Two electrons on a ring with a barrier

Two electrons (ħ = m = 1) move in the continuum on a ring of circumference 16, with −8 ≤ x ≤ 8, in the potential v(x) = 0.2χ[−0.25, 0.25], where χ is 1 on its interval and 0 elsewhere. They have the softened Coulomb repulsion w(r) = 2/√(r² + 0.25) along the chord r = (16/π)|sin(πΔx/16)|. E is the lowest singlet without flux. What does a flux Φ of half a quantum do?

Bounds, including those on w and one-electron levels, are rounded outwards (lower ones down, upper ones up). Tabulated gaps come from the printed numbers.

The lowest one-electron levels are:
Φ | orbital | free wavenumber | energy to first order in v | certified at least
0 | 1 | 0 | 0 + 0.006 | 0.004
0 | 2, 3 | ±(1/8)π | 0.077 + 0.006 ± 0.006 | 0.077, 0.089
0 | 4, 5 | ±(1/4)π | 0.308 + 0.006 ± 0.006 | 0.308, 0.320
½ | 1, 2 | ±(1/16)π | 0.019 + 0.006 ± 0.006 | 0.019, 0.030
Dropping w gives E ≥ 2 × 0.004 = 0.008, and w ≥ w(16/π) ≥ 0.390 raises that to 0.398.

A preliminary trial state gives E ≤ 0.51. Bazley's inequality w ≥ P[P(w + c)⁻¹P]⁻¹P − c holds for any projection P and shift c > 0. If P keeps the orbital products with energy under the cutoff 0.51 + c, all others stay at or above 0.51, and a finite matrix gives the bound. For the orbitals (1,1) alone, ⟨w⟩ ≈ 0.941 would become 1/0.71146 − 0.7 ≈ 0.706 at c = 0.7. The cutoff 1.21 keeps 25 singlets and gives 0.501. The best trial state's main configurations in the first eight orbitals have these uncertified weights.
orbitals | energy | in that matrix's lowest state | in the best trial state
(1,1) | 2 × 0.004 = 0.008 | 0.6207 | 0.6207
(2,2) | 2 × 0.077 = 0.154 | 0.2142 | 0.2142
(3,3) | 2 × 0.089 = 0.178 | 0.1412 | 0.1411
(1,3) | 0.004 + 0.089 = 0.093 | 0.0209 | 0.0209
(4,4) | 2 × 0.308 = 0.616 | 0.0014 | 0.0014
(5,5) | 2 × 0.320 = 0.640 | 0.0011 | 0.0011
(1,5) | 0.004 + 0.320 = 0.324 | 0.0003 | 0.0003
all others | – | 0.0002 | 0.0003

Rayleigh–Ritz gives upper bounds, and gaps are relative to w's effect, 0.493.
c | cutoff | states | lower | upper | gap | time
0.7 | 1.21 | 25 | 0.501433 | 0.501449 | 0.0032% | 20 ms
3 | 3.51 | 77 | 0.5014356 | 0.5014367 | 0.00022% | 30 ms
10 | 10.51 | 223 | 0.5014357 | 0.5014366 | 0.00018% | 70 ms
So 0.5014357 ≤ E ≤ 0.5014366. Even without w, the enclosures of the orbital energies would leave a gap of 6.7×10⁻⁷. The trial state has ⟨w⟩ ≈ 0.433 and largest natural occupations 1.270, 0.428, 0.296, 0.003.

The same method encloses the other states.
state | bound without w | main orbitals and weight | lower | upper | minus E
lowest triplet at Φ = 0 | 0.081 | (1,2), 94% | 0.5324956 | 0.5325002 | [0.0310590, 0.0310645]
lowest singlet at Φ = ½ | 0.038 | (2,2), 35% | 0.5323833 | 0.5323838 | [0.0309467, 0.0309481]
lowest triplet at Φ = ½ | 0.049 | (1,2), 94% | 0.5015567 | 0.5015619 | [0.0001201, 0.0001262]
The flux raises the ground state by between 0.0001201 and 0.0001262. The ground state is a singlet at Φ = 0 and a triplet at Φ = ½.

Other repulsions give:
w | ground state at Φ = 0 | at Φ = ½ | shift
0.2/√(r² + 0.25) | singlet [0.08376, 0.08377] | triplet [0.09787, 0.09788] | [0.01410, 0.01412]
0.5/√(r² + 0.25) | singlet [0.16392, 0.16393] | triplet [0.16833, 0.16834] | [0.00440, 0.00442]
1/√(r² + 0.25) | singlet [0.28089, 0.28090] | triplet [0.28194, 0.28195] | [0.00104, 0.00106]
3/√(r² + 0.25) | singlet [0.71595, 0.71597] | triplet [0.71598, 0.71599] | [0.00001, 0.00004]